Eight spin-½ electrons on Haldane's sphere at 2l = 17 with Coulomb repulsion in the n = 1 level, total spin 0

N = 8 spin-½ electrons share the 18 orbitals of one Landau level on a sphere, a finite shell with l = 17/2. That is the value 2l = (5/2) N − 3 of Halperin's singlet ν = 2/5 state. With n_m the number of pairs of angular momentum 2l − m (spin triplets for odd m, singlets otherwise), and Haldane's pseudopotentials V_m as coefficients,
H = 0.6987 n₀ + 0.4861 n₁ + 0.5466 n₂ + 0.3859 n₃ + 0.3274 n₄ + 0.293 n₅ + 0.2697 n₆ + 0.2527 n₇ + 0.2398 n₈ + 0.2298 n₉ + 0.2219 n₁₀ + 0.2156 n₁₁ + 0.2106 n₁₂ + 0.2067 n₁₃ + 0.2037 n₁₄ + 0.2016 n₁₅ + 0.2002 n₁₆ + 0.1995 n₁₇.
These are the rounded values for 1/r (in units of e²/εℓ) in the n = 1 Landau level, with r the chord in magnetic lengths ℓ and radius √(15/2). There is no neutralizing background. Bound the lowest energy E with total spin S = 0.

Bounds are rounded outwards (lower ones down, upper ones up), and the certificate's constant down. Gaps come from the printed numbers, and the shares of the excess are rounded to sum to 100%.

The 18 numbers n_m ≥ 0 sum to 28, of which S(S + 1)/2 + 3N(N − 2)/8 = 18 are triplets. Spread evenly over the pair states they give 9.856, the mean energy of all 2,372,112 states with S = S_z = 0. The best S = 0 vector in 274,842 occupation states (110 s) gives E ≤ 8.499. Gaps to the upper bound are given as shares of the 1.357 gained below that mean.

Minimizing ⟨H⟩ over mean n_m, under conditions that every state obeys, bounds E from below. The rank-k density multipole has the square G_k = 8 + 2 Σ R_k(m) n_m ≥ 0, where the 6j symbol in R_k(m) = 18(−1)^m{17/2 17/2 17−m; 17/2 17/2 k} makes it a polynomial in x = (17 − m)(18 − m)/161.5 − 1: R₁ = x, R₂ = (969 x² + 6 x − 323)/640. The spin density gives G′_k = 24 + 2 (Σ_triplet − 3 Σ_singlet) R_k n_m ≥ 0.
With G₁ alone, the minimum 7.750 has n₅ = 288/23, n₆ = 10 and n₇ = 126/23, where R₁ ≈ −0.034, −0.183, −0.319 and G₁ = 0.
With G₁ and G₂ alone, the minimum 8.272 has n₁ ≈ 1.42, n₄ = 10, n₅ ≈ 10.70 and n₁₇ ≈ 5.88, where R₂ ≈ 0.211, −0.479, −0.503, 1.000 and G₁ = G₂ = 0.
With G₁, …, G₃ alone, the minimum 8.288 has n₁ ≈ 3.29, n₄ ≈ 0.684, n₅ ≈ 14.71, n₆ ≈ 4.18 and n₁₆ ≈ 5.14, where R₃ ≈ −0.211, −0.205, 0.036, 0.252, −0.926 and G₁ = G₂ = G₃ = 0.
With G₁, …, G₅ alone, the minimum 8.293 has n₁ ≈ 3.09, n₄ ≈ 1.87, n₅ ≈ 14.91, n₆ ≈ 2.45, n₁₄ ≈ 3.35 and n₁₆ ≈ 2.32, where R₅ ≈ −0.465, 0.281, −0.009, −0.274, −0.117, −0.814 and G₁ = G₂ = G₃ = G₅ = 0.
Each row gives the bound, and the multipole that its minimum violates most (relative to its constant term), both from unrounded n_m.
conditions | E ≥ | gap | worst multipole | time
G_k, k ≤ 1 | 7.750 | 55% | G₂ = −18 | <1 ms
G_k, k ≤ 2 | 8.272 | 17% | G₇ = −12 | 1 ms
G_k, k ≤ 3 | 8.288 | 16% | G₅ = −5.6 | 2 ms
G_k, k ≤ 4 | 8.288 | 16% | G₅ = −5.6 | 2 ms
G_k, k ≤ 5 | 8.293 | 15% | G₆ = −3.0 | 2 ms
G_k, k ≤ 6 | 8.296 | 15% | G′₂ = −7.2 | 2 ms
G_k, k ≤ 8 | 8.297 | 15% | G′₂ = −7.3 | 3 ms
G_k, k ≤ 10 | 8.297 | 15% | G′₂ = −7.3 | 4 ms
G_k, k ≤ 12 | 8.298 | 15% | G′₂ = −2.0 | 5 ms
all G_k, G′_k | 8.298 | 15% | all ≥ 0 | 20 ms
Onsager's choice, subtracting the potential's own multipole expansion, gives 7.454 (gap 77%).

A rounded certificate for the full linear program subtracts
0.101 G₁ + 0.0373 G₂ + 0.0054 G₃ + 0.0024 G₅ + 0.0026 G₆ + 0.0009 G₇ + 0.0001 G′₂ − 0.0005 (triplets − 18)
from H, leaving the constant −1.20820 and pair energies ≥ 0.33938. So E ≥ 28·0.33938 − 1.20820 ≥ 8.294. The best trial state's excess of 0.205 over that sits, by unrounded values, in G₂ (24%), n₃ (24%), G₃ (21%), G₅ (7%), G₆ (7%) and n₂ (6%), with the other 11% in smaller terms. The unrounded certificate, which isn't printed, proves the stronger 8.298.

For cubic O, O†O + OO† has no three-body part, so it constrains the n_m too. Its positivity for O = a†a†a† (T1: 46 blocks up to 6×6, 80 ms) leaves the bound as it is. Adding O = a†a†a (T2: 51 blocks up to 18×18, 0.2 s) gives 8.395 (gap 7.7%). In all, 8.395 ≤ E ≤ 8.499, with the lower bound from the run with T2, whose own certificate isn't printed.

The mean n_m for m ≤ 9 at each optimum, and the structure factor from all the unrounded n_m (uncertified):
m | x | spread evenly | linear program | + T1, T2 | best trial
0 | 0.89 | 2.05 | 0 | 0.00 | 0.002
1 | 0.68 | 3.88 | 3.00 | 3.40 | 3.69
2 | 0.49 | 1.81 | 0 | 0.00 | 0.10
3 | 0.30 | 3.41 | 0 | 1.56 | 3.23
4 | 0.13 | 1.58 | 2.87 | 4.41 | 3.24
5 | −0.03 | 2.94 | 14.35 | 6.13 | 3.19
6 | −0.18 | 1.35 | 1.29 | 1.80 | 2.06
7 | −0.32 | 2.47 | 0 | 2.44 | 2.78
8 | −0.44 | 1.11 | 0.72 | 1.67 | 2.01
9 | −0.55 | 2.00 | 0 | 1.19 | 1.98
G_k/8 for k = 1, …, 12, linear program: 0, 0, 0, 3.15, 0, 0, 0, 2.19, 1.63, 0.68, 0, 0.17.
+ T1, T2: 0.00, 0.06, 0.66, 1.79, 0.52, 0.37, 0.48, 0.98, 1.27, 1.06, 0.83, 0.76.
Best trial: 0.01, 0.17, 0.98, 0.96, 0.80, 0.66, 0.59, 0.70, 0.88, 0.98, 0.96, 0.92.

The same conditions, spin by spin:
S | E ≥ | E ≤
0 | 8.395 | 8.499
1 | 8.395 | 8.497
2 | 8.396 | 8.491
3 | 8.399 | 8.491
4 | 8.419 | 8.474
No spin is excluded for the ground state. A Zeeman term −B S_z forces S = 4 when B > 0.075.